Heat-bath dynamics of the paths of a 4-state Markov chain

A doubly infinite sequence of the letters a, b, c, d is a stationary Markov chain, whose transition matrix is [[2,1,0,1], [1,1,2,0], [1,3,0,0], [1,1,2,0]]/4. At rate 1 each site is redrawn given all the others. Bound the generator's gap Δ in equilibrium.

All bounds are rounded outwards (lower ones down, upper ones up). The percentage width comes from the printed bounds, as does the percentage after “at least”, which is rounded down.

Minus the generator is H = Σhᵢ, with projectors hᵢ = 1 − (conditional average over site i). In each context, with a dot for that site, the odds of a:b:c:d are
4:1:0:1 in a·a
2:1:0:1 in a·b
0:1:0:1 in a·c
2:1:2:0 in b·a d·a
1:1:6:0 in b·b d·b
2:3:0:0 in c·a
1:3:0:0 in c·b
Elsewhere its value is forced.
The moves connect all fillings of 2 or more sites, so only constants are invariant.

Path coupling gives Δ ≥ κ if a one-site difference between two copies always heals faster, by κ, than it spreads. The same update rule extends to forbidden configurations, so the copies may pass through those. The difference heals at rate 1, and spreads at the total variation by which it shifts a neighbour's law. When the site beyond is a, b, c, d, that is:
difference | left | right | worst total
a/b | 1/6, 7/20, 3/20, 7/20 | 13/30, 3/4, 1/2, 0 | 11/10
a/c | 2/3, 4/5, 2/5, 4/5 | 13/30, 1/2, 1/2, 0 | 13/10
a/d | 1/3, 3/5, 3/5, 3/5 | 13/30, 3/4, 1/2, 0 | 27/20
b/c | 1/2, 7/8, 1/4, 7/8 | 2/5, 3/4, 0, 0 | 13/8
b/d | 1/2, 7/8, 3/4, 7/8 | 0, 0, 0, 0 | 7/8
c/d | 1, 1, 1, 1 | 2/5, 3/4, 0, 0 | 7/4
So κ = 1 − 7/4 = −3/4, which fails.

H² is H plus anticommutators, and only nearby ones can be negative. They obey {hᵢ,hⱼ} ≥ −c(hᵢ + hⱼ), with c the largest canonical correlation below 1 between the two sites, given the rest. The leading cases, one for each nonzero value:
context | joint weights | c²
a··a | [[8,2,0,2], [2,1,2,0], [0,0,0,0], [2,1,2,0]] | 59/180
a··b | [[4,2,0,2], [1,1,6,0], [0,0,0,0], [1,1,6,0]] | 9/16
a··c | [[0,2,0,2], [0,1,0,0], [0,0,0,0], [0,1,0,0]] | 1/4
b··a | [[4,1,0,1], [2,1,2,0], [4,6,0,0], [0,0,0,0]] | 1200x² − 683x + 92 = 0, x = 0.3503
b··b | [[2,1,0,1], [1,1,6,0], [2,6,0,0], [0,0,0,0]] | 320x² − 299x + 59 = 0, x = 0.6513
b··c | [[0,1,0,1], [0,1,0,0], [0,6,0,0], [0,0,0,0]] | 7/16
c··a | [[4,1,0,1], [6,3,6,0], [0,0,0,0], [0,0,0,0]] | 53/200
c··b | [[2,1,0,1], [3,3,18,0], [0,0,0,0], [0,0,0,0]] | 69/160
c··c | [[0,1,0,1], [0,3,0,0], [0,0,0,0], [0,0,0,0]] | 3²/(2·3·4·1) = 3/8
So c ≤ 0.808: H² ≥ (1 − 2c)H has coefficient −0.616 and fails.

The transfer matrix on a, b, c, d is [[2,1,0,1], [1,1,2,0], [1,3,0,0], [1,1,2,0]]/4. From (2x + 1)x(4x − 1)(x − 1) = 0 its top eigenvalue is 1, with left vector (12, 13, 8, 3) and right (1, 1, 1, 1). So P(aa) = 1/6, P(ab) = 1/12, P(ad) = 1/12, P(ba) = 13/144, P(bb) = 13/144, P(bc) = 13/72, P(ca) = 1/18, P(cb) = 1/6, P(da) = 1/48, P(db) = 1/48, P(dc) = 1/24.

Upper bounds. A test function Σₓe^(ikx)uₓ gives Δ ≤ f/S, its Dirichlet form over its variance, per site. Below, [w] is 1 where the string w occurs and 0 elsewhere. For u = [b] − [c] at k = π, f sums probability × rate × |change|² over one direction of each move that contributes: (c→a)a 1/18 × 2/5 × 1; (c→a)b 1/6 × 1/8 × 1; (c→b)a 1/18 × 1/5 × 4; (c→b)b 1/6 × 1/8 × 4; (d→b)a 1/48 × 1/6 × 1; (d→b)b 1/48 × 1/4 × 1; (d→b)c 1/24 × 1/2 × 1; a(b→a)a 1/48 × 2/3 × 1; a(b→a)b 1/48 × 1/2 × 1; b(b→a)a 13/576 × 2/5 × 1; b(b→a)b 13/576 × 1/8 × 1; c(b→a)a 1/24 × 2/5 × 1; c(b→a)b 1/24 × 1/4 × 1; d(b→a)a 1/192 × 2/5 × 1; d(b→a)b 1/192 × 1/8 × 1. S is the Fourier sum of the covariances at all distances. The best few distinct bounds from each length of string, with k the best multiple of π/2 or π/3 for each u:
u | mean | covariance at distance 0, 1, … | k | S | f | Δ ≤
[b] | 13/36 | 299/1296, −13/324, 65/1296 | π | 39/80 | 367/2880 | 0.262
[c] | 2/9 | 14/81, −4/81, 11/324 | π | 2/5 | 3/40 | 3/16
[b] − [c] | 5/36 | 731/1296, −179/648, 373/2592 | π | 27/16 | 767/2880 | 0.158
[c] − [d] | 5/36 | 371/1296, −79/1296, 233/5184 | π | 83/144 | 371/2880 | 0.224
[bc] | 13/72 | 767/5184, −169/5184, 91/2592 | π | 949/2880 | 157/1920 | 0.249
[cb] | 1/6 | 5/36, −1/36, 5/144 | π | 19/60 | 11/160 | 33/152
Optimizing u on 2, 3, 4, 5 sites (7, 20, 57, 161 parameters, 0.1 s) gives Δ ≤ 0.134, 0.1189, 0.1184, 0.1184 at k = π.

Lower bounds. Let εₘ be the least nonzero level of m consecutive terms with the worst fixed boundary. Terms more than 1 apart commute, so their products are ≥ 0, and ‖h‖ ≤ 1. Squaring the block and adding its translates, as Knabe did, then gives Δ ≥ (mεₘ − 1)/(m − 1), which no length below makes positive. Gosset and Mozgunov's weights j(m + 1 − j) on the terms give (35/32)(ε₅ − 1/7) at m = 5. A semidefinite program also finds a γ for which H² − γH splits into positive m-term pieces and positive distant products, so Δ ≥ γ.
m | largest matrix | εₘ ≥ | that boundary | Gosset–Mozgunov | unknowns in the program | γ | seconds
2 | 9 | 0.1929 | b…b | none | 21 | fails (≈ −0.16) | 0.04
3 | 25 | 0.1886 | b…c | none | 245 | 0.101 | 0.2
4 | 71 | 0.1592 | b…b | none | 2195 | 0.1172 | 4
5 | 201 | 0.1535 | b…b | 0.0116 | – | not run | 0.2

So 0.1172 ≤ Δ ≤ 0.1184, a width of 1.0% of the upper bound. The level ε₅ exceeds Δ by at least 29%.